A Delsarte–Yudin test of the cross-polytope in 10 dimensions as a ground state of exp(−2r)/r on S⁹

N = 20 classical particles lie on the unit sphere in ℝ¹⁰, and r is the chord between two. The energy E sums exp(−2r)/r over all 190 pairs, and E₀ is its minimum. The candidate is the vectors in ℝ¹⁰ with 1 entry ±1 and any others 0, normalized.

Bounds are rounded outwards (lower ones down, upper ones up).

A vector that shares j nonzero positions with a given one, i of them with the opposite sign, can be chosen in C(1, j) C(j, i) C(9, 1 − j) 2^(1 − j) ways, and the inner product is j − 2i.

Write exp(−2r)/r as f(t), with t = x·y = 1 − r²/2. The zonal polynomials of S⁹ are P₁ = t, P₂ = (10t² − 1)/9, P₃ = (4t³ − t)/3, P₄ = (56t⁴ − 24t² + 1)/33, … Decimals are calculated from unrounded values, and then rounded.
t | partners n | f | P₂ | P₃ | P₄
−1 | 1 | 0.009157819 | 1 | −1 | 1
0 | 18 | 0.04179407 | −1/9 | 0 | 1/33
So E/N = ½ Σ n f = 0.380726. The candidate's structure factors S_k = 1 + Σ n P_k are S₁ = 0, S₂ = 0, S₃ = 0, S₄ = 28/11, so it's a 3-design. Any configuration's S_k are sums of squares, and for h = Σ c_k P_k,
2E/N = 20c₀ − h(1) + Σ n (f − h) + Σ_(k≥1) c_k S_k.
A bound needs h ≤ f and c₁, c₂, … ≥ 0.

Equality needs h to touch f at each of the candidate's values of t, tangentially except at −1. That takes degree 2, which the design's strength covers. The divided differences of f at −1, 0, 0 are
order 0: 0.009157819, 0.04179407, 0.04179407
order 1: 0.03263625, 0.08000278
order 2: 0.04736653
Newton's products expand as
t + 1 = 1 + P₁
(t + 1)t = 1/10 + P₁ + (9/10) P₂
So h = 0.04653073 + 0.08000278 P₁ + 0.04262988 P₂. The slack f − h = (t + 1)t² f⁽³⁾(ξ)/6 is nonnegative, like every derivative of f.

Hence E₀/N ≥ (20c₀ − h(1))/2 ≈ (20 × 0.04653073 − 0.1691634)/2. Both slack sums vanish exactly on the candidate, so it is a ground state, and 0.380725 ≤ E₀/N ≤ 0.380726. Newton's products have no negative coefficient on P₁, P₂, …, so the proof works for every f with nonnegative derivatives: the candidate is universally optimal in Cohn and Kumar's sense.

Lower degrees give 0.359 (degree 1, contacts at −0.053).